Which orbitals give the best lower bound from a few operators: the π electrons of methyl nitrite with its O2–N–O4 angle at 120°

Methyl nitrite (CH₃NO₂, SMILES CON=O, with its heavy atoms numbered from the left), with its O2–N–O4 angle set to 120°. Bond lengths in Å: N–O4 1.20. We keep 4 electrons in 3 delocalized RHF/6-31G orbitals, named by their main parts, and freeze the other 28. Filled in the mean field: 1 = p(O2) + p(N) + p(O4), 2 = p(O2) − p(O4). Empty: 3 = p(O2) − p(N) + p(O4).

Let a_p and b_p remove an up and a down electron from orbital p, and E_pq = a_p†a_q + b_p†b_q. Then H = Σ h_pq E_pq + ½ Σ (pq|rs) (E_pq E_rs − δ_qr E_ps) is defined by these rounded integrals, with h_pq = h_qp and (pq|rs) = (qp|rs) = (rs|pq). Any others are set to zero. That can drop small repulsion integrals, apart from their mean field, which we add to h. With that and the rounding, this H is only a model of the active space. Energies are in millihartree.
h11 = −1897, h22 = −1752, h33 = −1471, h12 = −64, h13 = 16, h23 = −45
(11|11) = 469, (11|22) = 457, (11|33) = 480, (22|22) = 495, (22|33) = 434, (33|33) = 588
(12|12) = 183, (13|13) = 120, (23|23) = 114
(11|12) = 24, (11|13) = −17, (11|23) = 29, (22|12) = 40, (22|13) = 59, (33|12) = −83, (33|13) = −68, (33|23) = −17
(12|13) = 13, (12|23) = 117, (13|23) = −56

E₀ is the lowest energy of this finite-basis H for 4 electrons with total spin 0. ⟨H⟩ is linear in the moments γ_pq = ⟨E_pq⟩ and Γ(pq|rs) = ⟨E_pq E_rs⟩ − δ_qr γ_ps, the spin-free one- and two-electron reduced density matrices (RDMs). As H is real, we can take the state to be real, with γ_pq = γ_qp and Γ(pq|rs) = Γ(rs|pq) = Γ(qp|sr). Minimizing ⟨H⟩ over all values of the moments that meet a chosen set of necessary conditions is a semidefinite program, and gives a lower bound (the variational 2-RDM method, or bootstrap).

Our operators are the excitations E_pq, the triplet excitations M_pq = √6 b_p†a_q, the singlet pairs S_pq = b_q a_p + b_p a_q, the triplet pairs T_pq = √6 a_q a_p, the hole pairs S† and T†, and c_p = √2 a_p and c†. The square roots only clear fractions. Averaging a state over all directions of its spin leaves γ and Γ unchanged, so we always do so, for trial states too. Then γ and Γ determine the averages of our operators' products. Normal ordering gives
⟨E_pq†E_rs⟩ = δ_pr γ_qs + Γ(qp|rs)
⟨M_pq†M_rs⟩ = 3δ_pr γ_qs − Γ(qp|rs) − 2Γ(qs|rp)
⟨S_pq†S_rs⟩ = Γ(pr|qs) + Γ(ps|qr)
⟨T_pq†T_rs⟩ = Γ(pr|qs) − Γ(ps|qr)
For holes, add 2δ_pq w_rs + 2δ_rs w_pq − δ_ps w_rq − δ_rq w_ps to each Γ(pq|rs), where w = δ − γ.

The N-representability conditions that we impose are:
- Sum rules, two for the number of electrons and one for the total spin: R = Σ γ_pp − 4, R_pq = Σ_r Γ(pq|rr) − 3γ_pq and V_pq = Σ_r Γ(pr|rq) are zero.
- Box bounds: 0 ≤ γ_pp ≤ 2, 0 ≤ Γ(pp|qq) ≤ 4, and any other γ is within ±1 and Γ within ±2.
- ⟨A†A⟩ ≥ 0 for each single operator A above.
- The square O†O has ⟨O†O⟩ ≥ 0 for every real combination O of the operators in a chosen basis, so that their moment matrix ⟨A†B⟩ is positive semidefinite. It has a block for each type of operator, and the constant 1 counts as type E. Complete blocks give the P (S, T), Q (S†, T†) and G (E, M) conditions. With only two holes, Q alone would already be exact.

This H is small enough to diagonalize, so we do that first. To make a trial state, we take the main kets of the exact lowest state, and optimize and round their amplitudes. This trial state, which we don't normalize, gives an upper bound. In its kets, pq creates the singlet pair a_p†b_q† + a_q†b_p†, and pp creates a_p†b_p†.
ψ = 200|11 22⟩ − 27|11 33⟩ − 23|22 33⟩ − 17|12 33⟩ + 7|11 23⟩ − 5|13 22⟩
Its energy is U ≈ −4910.766, and its correlation energy, counted from its first ket, is 39. The orbitals hold 1.96, 1.95 and 0.09 electrons. By the gap we mean U minus the lower bound, and by a gain or loss a rise or fall of the lower bound. We also solve with complete blocks beforehand, and use that bound and E₀ to judge our progress and decide when to stop.

We start with an empty basis. The bound is then −8378.

A complete block is the same condition in any orbitals, but a few operators are not, and nor are the box bounds. We add up to 13 operators in these orbitals, and then start again in localized orbitals and atom-centred orbitals that span the same space. To set that budget, we made a first run in each set of orbitals, not shown here. Each could go past 13 operators while its gap was still large, but had to stop once it had 25 or more. They added 12, 11 and 12 respectively. We took the smallest number, but at least 13. At each step we look for single operators or small groups that would rule out the current minimizer, and shortlist them, mainly by cheap estimates that use ψ. We try each candidate by solving again, and keep the one that raises the bound most per operator. Those that we show or work through are picked afterwards: the winner, and a sample that favours large gains and violations. Choices are made before rounding, and ties or very near ties are broken arbitrarily. Gains, losses and computed bounds follow from the rounded gaps, so a very small gain or loss shows as zero. Moments, matrix entries, weights and other diagnostics are each rounded from unrounded values, so they can disagree in the last digits, or show as zero when small. Numbers are computed in floating point unless they are called proved. Proved bounds are rounded outwards, and the windows between them come from the printed numbers, as do percentages. By the minimizer we mean the optimal moments, taken near their analytic centre if they aren't unique.

The dual solution is a certificate: it writes ⟨H⟩ as the bound plus nonnegative terms, such as weighted squares. A term's slack is its value in ψ, so the slacks add up to the gap and show where the bound, or ψ, falls short. In a tight certificate, an operator's square can therefore have a large weight only if the operator nearly annihilates ψ. A certificate's split into squares isn't unique, so squares that we quote in different places can come from different splits.

Step 1. The gap is 3467. We try 22 candidates, and show 11.
Terms with most slack, taking at most one from each block: 257(2 + Γ(12|23)) has 523; 234(2 + Γ(12|32)) has 466.
(a) The minimizer has Γ(12|22) = −2 (0.02 in ψ; coefficient 80 in ⟨H⟩, counting every term with this moment), γ11 = 2, γ12 = 0, γ22 = 2, Γ(11|22) = 4, Γ(12|21) = −2 and Γ(22|22) = 2. For O = M21 − M22,
⟨O†O⟩ = [3γ11 − 2Γ(11|22) − Γ(12|21)] + [3γ22 − 3Γ(22|22)] − 2[3γ12 − 3Γ(12|22)] = 0.00 + 0.00 − 12.00 = −12.00, against less than 0.1 in ψ.
Adding M21 and M22 would constrain Γ(12|22), whose box-bound term has slack 65. They gain 64.
(b) The minimizer has Γ(12|23) = −2 (0.03 in ψ; coefficient 234 in ⟨H⟩) and Γ(13|22) = −2 (−0.08 in ψ; coefficient 118 in ⟨H⟩). For A = S12† and B = S23†,
⟨A†A⟩ = 2 − γ11 − γ22 + Γ(11|22) + Γ(12|21) = 0
⟨A†B⟩ = −γ13 + Γ(12|23) + Γ(13|22) = −4, ⟨B†B⟩ = 2 − γ22 − γ33 + Γ(22|33) + Γ(23|32) = 0
So O = A + B has ⟨O†O⟩ = −8.0, against 0.01 in ψ.
Adding S12† and S23† would constrain Γ(12|23) and Γ(13|22), whose box-bound terms have slack 523 + 247 = 770. They gain 772.
(c) The minimizer has Γ(12|33) = 2 (0.08 in ψ; coefficient −166 in ⟨H⟩) and Γ(12|13) = −2 (0.01 in ψ; coefficient 26 in ⟨H⟩). For A = M13, B = M23, C = M12 and D = M21,
⟨A†A⟩ = 3γ33 − 2Γ(11|33) − Γ(13|31) = 0
⟨A†B⟩ = −2Γ(12|33) − Γ(13|32) = −6, ⟨B†B⟩ = 3γ33 − 2Γ(22|33) − Γ(23|32) = 0
⟨A†C⟩ = 3γ23 − 2Γ(11|23) − Γ(12|31) = 6, ⟨B†C⟩ = −3Γ(12|32) = 6, ⟨C†C⟩ = 3γ22 − 2Γ(11|22) − Γ(12|21) = 0
⟨A†D⟩ = −3Γ(12|13) = 6, ⟨B†D⟩ = 3γ13 − Γ(12|23) − 2Γ(13|22) = 6, ⟨C†D⟩ = −3Γ(12|12) = 6, ⟨D†D⟩ = 3γ11 − 2Γ(11|22) − Γ(12|21) = 0
So O = A + B − 0.6C − 0.6D has ⟨O†O⟩ = −36, against less than 0.1 in ψ.
Adding M12, M13, M21 and M23 would constrain Γ(12|23), Γ(12|32), Γ(12|33), Γ(12|12) and 5 more, whose box-bound terms have slack 523 + 466 + 400 + 371 + 708 = 2468. They gain 2206.
Gains from other candidates: E12, E13, E21 and E33 → 1207; M12, M13 and M23 → 1262; M13, M21 and M23 → 1450; M13 and M23 → 626; M22 and M31 → 627; S12, S13, S23 and S33 → 1596; S12, S23 and S33 → 789; S13 and S23 → 563.
We keep M12, M13, M21 and M23. The operator M23 + 1.1 M13 puts an electron into the combination of orbitals φ2 + 1.1φ1 (where φ_p is orbital p), which already holds 2.00 electrons. So its square averages to only 0.020 in ψ, against 0.15 for M23 alone. The new certificate has M23 in the square of M23 − 0.59 M21 + 0.48 M13 − 0.36 M12, with weight 109, and its cross terms with M23 supply all of the coefficient 234 of Γ(12|32) in ⟨H⟩.

Step 2. The gap is 1261. We try 22 candidates, and show 12.
(a) The minimizer has Γ(11|33) = 3.22 (0.10 in ψ), Γ(13|13) = −2 (−0.22 in ψ; coefficient 120 in ⟨H⟩), γ11 = 1.61, γ33 = 2 and Γ(13|31) = −1.61. For O = M31 − 0.9 M13,
⟨O†O⟩ = [3γ11 − 2Γ(11|33) − Γ(13|31)] + 0.81[3γ33 − 2Γ(11|33) − Γ(13|31)] + 5.4Γ(13|13) = 0.00 + 0.95 − 10.80 = −9.85, against 4.6 in ψ.
Adding M31 would constrain Γ(13|13) and Γ(13|23), whose box-bound terms have slack 214 + 206 = 420. It gains 418.
(b) The minimizer has Γ(23|33) = 2 (−0.01 in ψ; coefficient −34 in ⟨H⟩), Γ(13|23) = 2 (0.16 in ψ; coefficient −112 in ⟨H⟩), Γ(11|22) = 0 (3.83 in ψ), Γ(12|21) = 0, Γ(12|23) = −1.69, Γ(13|22) = −1.44, Γ(22|33) = 0.78, Γ(23|32) = −0.39 and Γ(33|33) = 2. For O = S12 + S23 − 0.8 S33,
⟨O†O⟩ = [Γ(11|22) + Γ(12|21)] + [Γ(22|33) + Γ(23|32)] + 1.28Γ(33|33) + 2[Γ(12|23) + Γ(13|22)] − 3.2Γ(13|23) − 3.2Γ(23|33) = 0.00 + 0.39 + 2.56 − 6.26 − 6.40 − 6.40 = −16.11, against 1.5 in ψ.
Adding S12, S23 and S33 would constrain Γ(13|23) and Γ(23|33), whose box-bound terms have slack 206 + 68 = 274. They gain 351.
(c) The minimizer has Γ(12|22) = −2 (0.02 in ψ; coefficient 80 in ⟨H⟩), γ22 = 0.39 (1.95 in ψ) and Γ(22|22) = 0.39. For O = M22 − 0.9 M12,
⟨O†O⟩ = [3γ22 − 3Γ(22|22)] + 0.81[3γ22 − 2Γ(11|22) − Γ(12|21)] + 5.4Γ(12|22) = 0.00 + 0.95 − 10.80 = −9.85, against 0.2 in ψ.
Adding M22 would constrain Γ(12|22), whose box-bound term has slack 65. It gains 404.
Gains from other candidates: E13, E23 and E32 → 434; E13 and E31 → 229; E13, E31 and E32 → 500; E13 and E32 → 214; M22, M32 and M33 → 1003; M32 → 384; M33 → 334; S12 and S33 → 201; S12† and S33† → 224.
We keep M31.

Step 3. The gap is 843. We try 22 candidates, and show 8.
Terms with most slack: the square of M31 + 0.84 M12 + 0.38 M23 − 0.38 M13 + … with weight 48 has 241; 102(2 − Γ(13|33)) has 203.
(a) The minimizer has Γ(13|33) = 2 (0.01 in ψ; coefficient −136 in ⟨H⟩) and Γ(23|33) = 2 (−0.01 in ψ; coefficient −34 in ⟨H⟩). For A = M33, B = M13 and C = M23,
⟨A†A⟩ = 3γ33 − 3Γ(33|33) = 0
⟨A†B⟩ = −3Γ(13|33) = −6, ⟨B†B⟩ = 3γ33 − 2Γ(11|33) − Γ(13|31) = 0.81
⟨A†C⟩ = −3Γ(23|33) = −6, ⟨B†C⟩ = −2Γ(12|33) − Γ(13|32) = −1.45, ⟨C†C⟩ = 3γ33 − 2Γ(22|33) − Γ(23|32) = 2.60
So O = A + 0.8B + 0.6C has ⟨O†O⟩ = −17, against less than 0.1 in ψ.
Adding M33 would constrain Γ(13|33), Γ(23|33) and Γ(13|32), whose box-bound terms have slack 203 + 68 + 27 = 298. It gains 320.
(b) The minimizer has Γ(23|33) = 2 (−0.01 in ψ; coefficient −34 in ⟨H⟩), Γ(22|33) = 0.54, Γ(23|32) = −0.27 and Γ(33|33) = 1.13. For O = S23 − 0.8 S33,
⟨O†O⟩ = [Γ(22|33) + Γ(23|32)] + 1.28Γ(33|33) − 3.2Γ(23|33) = 0.27 + 1.45 − 6.40 = −4.68, against 0.20 in ψ.
Adding S23 and S33 would constrain Γ(23|33), whose box-bound term has slack 68. They gain 55.
(c) The minimizer has Γ(23|23) = −2 (−0.26 in ψ; coefficient 114 in ⟨H⟩), γ33 = 1.13 (0.09 in ψ), γ22 = 1.13 and Γ(22|22) = 1.13. For O = S22† + S33†,
⟨O†O⟩ = [4 − 4γ22 + 2Γ(22|22)] + [4 − 4γ33 + 2Γ(33|33)] + 4Γ(23|23) = 1.74 + 1.74 − 8.00 = −4.52, against 2.9 in ψ.
Adding S22† and S33† would constrain Γ(23|23), whose box-bound term has slack 199. They gain 129.
Gains from other candidates: E13 and E33 → 113; E23, E32 and E33 → 205; M22 → 391; S13 and S33 → 126; S13†, S22† and S23† → 213.
We keep M22, which flips the spin in p(O2) − p(O4). The new certificate has M22 in the square of M22 − 0.7 M13 + 0.16 M31 − 0.08 M12 + 0.03 M21 + …, with weight 126, and its cross terms with M22 supply 32 of the coefficient 80 of Γ(12|22) in ⟨H⟩.

In tables, O combines the new operators, and perhaps some already in the basis, so that its square has a negative average at the minimizer.

Steps 4 to 7, showing only what we keep:
step | gap | add | O | ⟨O†O⟩ | in ψ | gain
4 | 452 | M11 | M11 − M13 | −12 | 0.1 | 218
5 | 234.0 | M32 | M23 − 0.7 M32 | −5.6 | 1.9 | 210.0
6 | 24.04 | S11†, S22†, S33† | S11† + S22† + 0.4 S33† | −0.86 | 0.086 | 19.47
7 | 4.57 | S12† | S12† − 0.1 S33† | −0.049 | 0.0009 | 4.55

With 12 operators added, the bound is −4910.782 and the gap is 0.016. We stop here, because little is left to gain in this way.

The sum-of-squares certificate for the conditions that we chose, rounded to rational numbers and verified in exact arithmetic, proves E₀ ≥ −4910.783. These are some of its main squares:
weight | operator | slack
290 | S12† − 0.24 S11† − 0.1 S33† + 0.07 S22† | 0.002
163 | S22† + 0.41 S11† + 0.18 S33† | 0.0002
98 | M13 − 0.65 M22 − 0.61 M12 + 0.5 M23 + … | 0.012
To see why S12† and S33† go together, note that S12†|12 33⟩ = −S33†|11 22⟩. These kets have amplitudes −17 and 200 in ψ, so they cancel in S12† − 0.085 S33†. Its square averages to 0 in ψ, against 0.028 for S12† alone.
Note that S22†|11 33⟩ = S33†|11 22⟩. These kets have amplitudes −27 and 200 in ψ, so they cancel in S22† + 0.14 S33†. Its square averages to 0.00010 in ψ, against 0.069 for S22† alone.
The operator M13 + 0.9 M23 puts an electron into the combination of orbitals φ1 + 0.9φ2, which already holds 2.00 electrons. So its square averages to only 0.016 in ψ, against 0.12 for M13 alone.

With the trial state, we have proved −4910.783 ≤ E₀ ≤ −4910.766, a window of 0.017, or 0.044% of ψ's correlation energy. Our earlier diagonalization gave E₀ ≈ −4910.774, so the lower bound is off by 0.009 and the upper by 0.008.

Now take localized orbitals. In terms of the first set of orbitals χ, they are:
1 = π(N–O4) ≈ 0.73χ1 − 0.68χ2
2 = p(O2) ≈ 0.68χ1 + 0.73χ2
3 = π*(N–O4) ≈ −χ3
The integrals are rounded afresh, so E₀ may change a little:
h11 = −1766, h22 = −1883, h33 = −1471, h12 = −77, h13 = −42, h23 = 22
(11|11) = 588, (11|22) = 287, (11|33) = 542, (22|22) = 717, (22|33) = 372, (33|33) = 588
(12|12) = 12, (13|13) = 173, (23|23) = 61
(11|12) = −9, (11|13) = −73, (11|23) = 70, (22|13) = 62, (22|23) = −120, (33|12) = 17, (33|13) = 38, (33|23) = 59
(12|13) = 42, (12|23) = 9

As before, we first diagonalize H, solve with complete blocks, and make a trial state:
ψ = 500|11 22⟩ − 106|22 33⟩ + 21|13 22⟩ − 20|11 33⟩ − 8|12 33⟩ − 4|11 23⟩
Its energy is U ≈ −4907.949, and its correlation energy, counted from its first ket, is 39. The orbitals hold 1.91, 2.00 and 0.09 electrons.

With the same starting basis, the bound is −7382.

Step 1. The gap is 2474. We try 22 candidates, and show 10.
(a) The minimizer has Γ(22|23) = 2 (−0.01 in ψ; coefficient −240 in ⟨H⟩), γ23 = −0.67 (−0.01 in ψ; coefficient 44 in ⟨H⟩), γ22 = 2, γ33 = 0, Γ(22|22) = 2, Γ(22|33) = 0 and Γ(23|32) = 0. For O = M22 + M23,
⟨O†O⟩ = [3γ22 − 3Γ(22|22)] + [3γ33 − 2Γ(22|33) − Γ(23|32)] + 2[3γ23 − 3Γ(22|23)] = 0.00 + 0.00 − 16.02 = −16.02, against less than 0.1 in ψ.
Adding M22 and M23 would constrain Γ(22|23), whose box-bound term has slack 623. They gain 813.
(b) The minimizer has Γ(23|33) = −2 (0.00 in ψ; coefficient 118 in ⟨H⟩), Γ(12|13) = −2 (0.00 in ψ; coefficient 84 in ⟨H⟩), Γ(13|13) = −2 (−0.40 in ψ; coefficient 173 in ⟨H⟩), Γ(11|11) = 2 and Γ(33|33) = 0. For O = S23 + S33 + 0.7 S11,
⟨O†O⟩ = [Γ(22|33) + Γ(23|32)] + 2Γ(33|33) + 0.98Γ(11|11) + 4Γ(23|33) + 2.8Γ(12|13) + 2.8Γ(13|13) = 0.00 + 0.00 + 1.96 − 8.00 − 5.60 − 5.60 = −17.24, against 1.0 in ψ.
Adding S11, S23 and S33 would constrain Γ(13|13), Γ(12|13) and Γ(23|33), whose box-bound terms have slack 276 + 168 + 97 = 541. They gain 571.
(c) For O = S23 − 0.6 S22,
⟨O†O⟩ = [Γ(22|33) + Γ(23|32)] + 0.72Γ(22|22) − 2.4Γ(22|23) = 0.00 + 1.44 − 4.80 = −3.36, against 1.6 in ψ.
Adding S22 and S23 would constrain Γ(22|23), whose box-bound term has slack 623. They gain 558.
Gains from other candidates: E13 and E31 → 290; M11 and M13 → 504; M21 and M31 → 256; M22, M23 and M33 → 1025; M22 and M32 → 558; S11† and S33† → 311; S22† and S23† → 813.
We keep M22 and M23. Since M23 puts an electron into the nearly full p(O2), it nearly annihilates ψ, and its square averages to only 0.011 there. The new certificate has M23 in the square of M23 + 0.86 M22, with weight 72.

Step 2. The gap is 1661. We try 22 candidates, and show 12.
Terms with most slack: 192(2 − Γ(11|13)) has 369; 173(2 + Γ(13|13)) has 276; 96(2 + Γ(13|22)) has 204.
(a) The minimizer has Γ(13|13) = −2 (−0.40 in ψ; coefficient 173 in ⟨H⟩), γ11 = 2, γ33 = 0 and Γ(13|31) = 0. For O = E13 + 0.6 E31,
⟨O†O⟩ = [γ33 + Γ(13|31)] + 0.36[γ11 + Γ(13|31)] + 1.2Γ(13|13) = 0.00 + 0.72 − 2.40 = −1.68, against 0.30 in ψ.
Adding E13 and E31 would constrain Γ(13|13), whose box-bound term has slack 276. They gain 291.
(b) The minimizer has Γ(11|13) = 2 (0.08 in ψ; coefficient −146 in ⟨H⟩), γ13 = −0.67 (0.06 in ψ; coefficient −84 in ⟨H⟩), Γ(11|11) = 2 and Γ(11|33) = 0. For O = M11 + M13,
⟨O†O⟩ = [3γ11 − 3Γ(11|11)] + [3γ33 − 2Γ(11|33) − Γ(13|31)] + 2[3γ13 − 3Γ(11|13)] = 0.00 + 0.00 − 16.02 = −16.02, against 0.2 in ψ.
Adding M11 and M13 would constrain Γ(11|13), Γ(13|22), Γ(12|31), Γ(13|32) and Γ(11|23), whose box-bound terms have slack 369 + 204 + 126 + 68 + 62 = 829. They gain 848, and separately they gain 212 and 192.
(c) The minimizer has Γ(12|31) = −2 (0.01 in ψ; coefficient 84 in ⟨H⟩), Γ(11|23) = −2 (−0.03 in ψ; coefficient 140 in ⟨H⟩), Γ(22|33) = 0 and Γ(23|32) = 0. For O = M11 − M23,
⟨O†O⟩ = [3γ11 − 3Γ(11|11)] + [3γ33 − 2Γ(22|33) − Γ(23|32)] + 2[Γ(11|23) + 2Γ(12|31)] = 0.00 + 0.00 − 12.00 = −12.00, against less than 0.1 in ψ.
Adding M11 would constrain Γ(12|31) and Γ(11|23), whose box-bound terms have slack 126 + 62 = 188. It gains 212.
Gains from other candidates: M11, M12 and M33 → 300; M11, M13 and M33 → 848; M12 → 36; M13 → 192; M21 → 210; M33 → 212; S11, S12 and S13 → 562; S11 and S33 → 282; S11†, S12† and S13† → 734.
We keep M11 and M13.

Step 3. The gap is 813. We try 22 candidates, and show 11.
(a) The minimizer has Γ(13|13) = −2 (−0.40 in ψ; coefficient 173 in ⟨H⟩), γ11 = 2, γ33 = 0, Γ(11|11) = 2 and Γ(33|33) = 0. For O = S11† + 0.6 S33†,
⟨O†O⟩ = [4 − 4γ11 + 2Γ(11|11)] + 0.36[4 − 4γ33 + 2Γ(33|33)] + 2.4Γ(13|13) = 0.00 + 1.44 − 4.80 = −3.36, against 0.57 in ψ.
Adding S11† and S33† would constrain Γ(13|13), whose box-bound term has slack 276. They gain 306.
(b) The minimizer has Γ(13|32) = −2 (−0.01 in ψ; coefficient 0 in ⟨H⟩) and γ12 = 1 (0.01 in ψ; coefficient −154 in ⟨H⟩). For A = S13† and B = S23†,
⟨A†A⟩ = 2 − γ11 − γ33 + Γ(11|33) + Γ(13|31) = 0
⟨A†B⟩ = −γ12 + Γ(12|33) + Γ(13|32) = −2, ⟨B†B⟩ = 2 − γ22 − γ33 + Γ(22|33) + Γ(23|32) = 0
So O = A + B has ⟨O†O⟩ = −4.0, against less than 0.01 in ψ.
Adding S13† and S23† would constrain γ12 and Γ(13|32), whose box-bound terms have slack 116 + 3 = 119. They gain 41.
(c) The minimizer has Γ(11|12) = 2 (0.00 in ψ; coefficient −18 in ⟨H⟩), Γ(11|22) = 4 and Γ(12|21) = −2. For O = M11 + M21,
⟨O†O⟩ = [3γ11 − 3Γ(11|11)] + [3γ11 − 2Γ(11|22) − Γ(12|21)] − 6Γ(11|12) = 0.00 + 0.00 − 12.00 = −12.00, against less than 0.1 in ψ.
Adding M21 would constrain Γ(12|13), γ12 and Γ(11|12), whose box-bound terms have slack 168 + 116 + 36 = 320. It gains 324.
Gains from other candidates: E13 and E21 → 90; E13 and E31 → 242; M12 → 192; S11 and S33 → 192; S11†, S13† and S22† → 60; S11† and S22† → 24; S11† and S23† → 168; S13† and S22† → 36.
We keep M21, which moves an electron from π(N–O4) to p(O2) and flips its spin. Since M21 puts an electron into the nearly full p(O2), it nearly annihilates ψ, and its square averages to only 0.010 there. The new certificate has M21 in the square of M21 − 0.55 M23 + 0.4 M11 − 0.24 M13 + …, with weight 58, and its cross terms with M21 supply all of the coefficient 84 of Γ(12|13) in ⟨H⟩.

Steps 4 to 8, showing only what we keep:
step | gap | add | O | ⟨O†O⟩ | in ψ | gain
4 | 489 | M31 | M13 − 0.6 M31 | −5.0 | 0.86 | 276
5 | 213.4 | M32 | M21 − 0.7 M32 | −6.2 | 2.8 | 131.8
6 | 81.6 | M12 | M12 − M21 | −12 | 0.4 | 73.6
7 | 8.02 | S11†, S33† | S11† + 0.2 S33† | −0.055 | 0.0005 | 6.79
8 | 1.230 | S22† | S22† + 0.9 S11† + 0.2 S33† | −0.13 | 0.004 | 1.191

With 11 operators added, the bound is −4907.988 and the gap is 0.039. We stop here, because little is left to gain in this way.

For a proof in whole numbers, we take the conditions that we chose, and leave out operators or split blocks wherever that loses little. We then search for whole numbers near their sum-of-squares certificate for 400⟨H⟩, by lattice reduction and simulated annealing, having found nothing good enough for 10⟨H⟩, 20⟨H⟩, 40⟨H⟩ or 100⟨H⟩. Each Gram matrix Z below is given by its lower triangle. It is positive semidefinite, since in Gaussian elimination every pivot is positive, and so Σ Z_AB ⟨A†B⟩ ≥ 0.

M11: 76687
M23: −6867 68092
M22: 49181 25012 50161
M21: 8541 −16043 6087 18366
M13: 14867 4479 11504 −5815 9816
M12: −618 −1788 636 3522 −1437 794
M31: −67 138 72 1146 −1310 215 267
M32: 92 −2802 −1145 588 −138 67 −23 117
Pivots: 76687, 67477, 5797, 4838, 242, 0.40, 0.02, 0.02

S11†: 71184
S22†: 6483 13505
S33†: 15335 1897 3323
Pivots: 71184, 12915, 0.03

Sum rules: −402782 R + 101614 R11 + 31426 R12 + 8848 R13 + 149868 R22 + 41284 R23 + 135350 R33 + 103679 V11 + 8912 V12 + 21552 V13 + 117005 V22 + 5918 V23 − 24396 V33
Subtract the averages of all these from 400⟨H⟩. For example, these coefficients of 400⟨H⟩ split as follows:
γ13: −33600 = −7056 (M) − 26544 (sum rules)
Γ(11|13): −58400 = −88800 (M) + 30400 (sum rules)
Γ(11|23): 56000 = 14714 (M) + 41284 (sum rules) + 2 (remainder)
Γ(12|21): 4800 = −215884 (M) + 220684 (sum rules)
Γ(13|13): 69200 = 7860 (M) + 61340 (S†)
Γ(13|22): 49600 = 40752 (M) + 8848 (sum rules)
Γ(22|23): −96000 = −143202 (M) + 47202 (sum rules)
Γ(23|23): 24400 = 16812 (M) + 7588 (S†)
Γ(23|32): 24400 = −68209 (M) + 92609 (sum rules)
The remainder is −1963176 + 2γ12 − 10γ22 + 2γ23 + 2Γ(11|23) + 2Γ(11|33) − 2Γ(12|33) − 2Γ(23|33), which by the box bounds is at least −1963212.
So E₀ ≥ −1963212/400. The computed bound was −4907.988, so this shorter proof gives up 0.042.

With the trial state, we have proved −4908.030 ≤ E₀ ≤ −4907.949, a window of 0.081, or 0.21% of ψ's correlation energy. Our earlier diagonalization gave E₀ ≈ −4907.951, so the lower bound is off by 0.079 and the upper by 0.002.

Now take atom-centred orbitals. In terms of the first set of orbitals χ, they are:
1 = p(O2) ≈ 0.63χ1 + 0.73χ2 + 0.28χ3
2 = p(N) ≈ 0.60χ1 − 0.22χ2 − 0.77χ3
3 = p(O4) ≈ 0.50χ1 − 0.65χ2 + 0.57χ3
The integrals are rounded afresh, so E₀ may change a little:
h11 = −1857, h22 = −1650, h33 = −1612, h12 = −111, h23 = −152
(11|11) = 799, (11|22) = 352, (11|33) = 229, (22|22) = 762, (22|33) = 381, (33|33) = 808
(12|12) = 3, (23|23) = 4
(11|12) = −10, (11|13) = 5, (11|23) = −4, (22|12) = −9, (22|13) = 2, (22|23) = −13, (33|12) = −4, (33|13) = 7, (33|23) = −13

As before, we first diagonalize H, solve with complete blocks, and make a trial state:
ψ = 100|11 23⟩ + 89|11 33⟩ + 41|11 22⟩ + 36|12 33⟩ − 35|13 22⟩ + 7|22 33⟩
Its energy is U ≈ −4908.022, and its correlation energy, counted from the determinant of its most occupied natural orbitals, is 41. The orbitals hold 1.85, 0.89 and 1.26 electrons.

With the same starting basis, the bound is −5313.

Step 1. The gap is 405. We try 22 candidates, and show 10.
Terms with most slack: 246(1 − γ12) has 147; 328(1 − γ23) has 58.
(a) The minimizer has Γ(23|23) = −2 (0.21 in ψ; coefficient 4 in ⟨H⟩), Γ(22|22) = 0, Γ(22|23) = 1, Γ(22|33) = 1, Γ(23|32) = 1, Γ(23|33) = 1 and Γ(33|33) = 0. For O = S22 + S33 − 0.6 S23,
⟨O†O⟩ = 2Γ(22|22) + 2Γ(33|33) + 0.36[Γ(22|33) + Γ(23|32)] + 4Γ(23|23) − 2.4Γ(22|23) − 2.4Γ(23|33) = 0.00 + 0.00 + 0.72 − 8.00 − 2.40 − 2.40 = −12.08, against 0.9 in ψ.
Adding S22, S23 and S33 would constrain Γ(23|23), whose box-bound term has slack 9. They gain 100.
(b) The minimizer has Γ(13|32) = −2 (−0.60 in ψ; coefficient 0 in ⟨H⟩), Γ(11|33) = 2, Γ(12|33) = 1 and Γ(13|31) = −1. For O = T23 − 0.6 T13,
⟨O†O⟩ = [Γ(22|33) − Γ(23|32)] + 0.36[Γ(11|33) − Γ(13|31)] − 1.2[Γ(12|33) − Γ(13|32)] = 0.00 + 1.08 − 3.60 = −2.52, against 0.20 in ψ.
Adding T13 and T23 would constrain Γ(13|32), whose box-bound term has slack 14. They gain 192.
(c) The minimizer has γ12 = 1 (0.40 in ψ; coefficient −222 in ⟨H⟩), Γ(12|21) = −1 (−0.67 in ψ; coefficient 3 in ⟨H⟩) and γ22 = 1. For O = E12 − 0.6,
⟨O†O⟩ = [γ22 + Γ(12|21)] + 0.36 − 1.2γ12 = 0.00 + 0.36 − 1.20 = −0.84, against 0.10 in ψ.
Adding the constant and E12 would constrain γ12, whose box-bound term has slack 147. They gain 138.
Gains from other candidates: E12 and E32 → 16; M11, M21 and M32 → 22; M12 and M21 → 6; M23 and M32 → 8; S12† and S13† → 18; T12, T13 and T23 → 221; c1† and c2† → 192.
We keep T13 and T23. Note that T23|13 22⟩ = −T13|11 23⟩. These kets have amplitudes −35 and 100 in ψ, so they cancel in T23 − 0.35 T13. Its square averages to 0.0095 in ψ, against 0.44 for T23 alone. The new certificate has T13 in the square of T23 − 0.44 T13, with weight 94.

Step 2. The gap is 212.8. We try 22 candidates.
The off-diagonal moments that lower the minimizer's energy most, relative to ψ, are γ23 = 1 (0.82 in ψ; coefficient −304 in ⟨H⟩), Γ(11|12) = 2 (0.39 in ψ; coefficient −20 in ⟨H⟩), Γ(13|33) = −2 (−0.22 in ψ; coefficient 14 in ⟨H⟩) and Γ(22|23) = 1 (0.31 in ψ; coefficient −26 in ⟨H⟩).
As a check, we then solve for each operator not yet in block T, with these gains: T12 → 28.9.
The best of these is also the best of our candidates. We keep T12, which takes a triplet pair from p(O2) and p(N). The operator T12 − 0.8 T13 takes an electron from the antibonding combination of p(N) and p(O4), φ2 − 0.8φ3, which holds only 0.23 electrons. So its square averages to only 0.41 in ψ, against 2.2 for T12 alone. The new certificate has T12 in the square of T12 − 0.95 T13 − 0.03 T23, with weight 58, and its cross terms with T12 supply all of the coefficient 4 of Γ(13|22) in ⟨H⟩.

Steps 3 to 7, showing only what we keep:
step | gap | add | O | ⟨O†O⟩ | in ψ | gain
3 | 183.9 | S22, S23, S33 | S22 + S33 − 0.6 S23 | −12 | 0.9 | 40.6
4 | 143.3 | S13†, S23†, S33† | S13† + 0.8 S33† + 0.6 S23† | −9.2 | 0.01 | 50.5
5 | 92.8 | S22† | S22† + 0.6 S23† | −1.1 | 0.10 | 68.9
6 | 23.87 | S12† | S12† + 0.9 S22† | −5.6 | 0.22 | 15.01
7 | 8.86 | S11† | S11† + 0.9 S22† | −6.5 | 0.87 | 8.84

With 12 operators added, the bound is −4908.038 and the gap is 0.016. We stop here, because little is left to gain in this way.

For a proof in whole numbers, we take the conditions that we chose, and leave out operators or split blocks wherever that loses little. We then search for whole numbers near their sum-of-squares certificate for 20⟨H⟩, by lattice reduction and simulated annealing, having found nothing good enough for 4⟨H⟩ or 10⟨H⟩. Each Gram matrix Z below is given by its lower triangle. It is positive semidefinite, since in Gaussian elimination every pivot is positive, and so Σ Z_AB ⟨A†B⟩ ≥ 0.

S11†: 7351
S13†: −110 5892
S12†: 1280 1820 5562
S33†: 0 −90 0 4286
S23†: 0 1340 −140 1730 2752
S22†: 15 0 1290 20 1730 2466
Pivots: 7351, 5890, 4765, 4284, 1664, 3.6

Sum rules: −3335 R − 2351 R11 − 2840 R12 + 360 R13 + 3829 R22 − 3800 R23 + 1039 R33 − 4361 V11 − 2680 V12 + 280 V13 − 1141 V22 − 3640 V23 − 1531 V33
Subtract the averages of all these from 20⟨H⟩. For example, these coefficients of 20⟨H⟩ split as follows:
γ12: −4440 = −12960 (S†) + 8520 (sum rules)
γ23: −6080 = −17480 (S†) + 11400 (sum rules)
Γ(11|12): −400 = 5120 (S†) − 5520 (sum rules)
Γ(11|13): 200 = −440 (S†) + 640 (sum rules)
Γ(11|23): −160 = 3640 (S†) − 3800 (sum rules)
Γ(12|22): −360 = 5160 (S†) − 5520 (sum rules)
Γ(12|33): −160 = 2680 (S†) − 2840 (sum rules)
Γ(13|33): 280 = −360 (S†) + 640 (sum rules)
Γ(22|23): −520 = 6920 (S†) − 7440 (sum rules)
Γ(23|33): −520 = 6920 (S†) − 7440 (sum rules)
Every moment cancels, and the remainder is −98164.
So E₀ ≥ −98164/20. The computed bound was −4908.038, so this shorter proof gives up 0.162.

With the trial state, we have proved −4908.200 ≤ E₀ ≤ −4908.022, a window of 0.178, or 0.43% of ψ's correlation energy. Our earlier diagonalization gave E₀ ≈ −4908.038, so the lower bound is off by 0.162 and the upper by 0.016.

Each set of orbitals has its own trial state, and complete blocks would leave them gaps of 0.007, 0.001 and 0.016. So to compare them, we give how far each gap is above that:
operators added, at most | delocalized orbitals | localized orbitals | atom-centred orbitals
0 | 3467 | 2474 | 405
2 | 3467 | 1661 | 212.8
5 | 843 | 489 | 183.9
7 | 234.0 | 81.6 | 143.3
10 | 24.03 | 1.229 | 23.85
12 | 0.009 | 0.038 | 0.000
The search in localized orbitals stopped at 11 operators, so its column can't improve beyond that.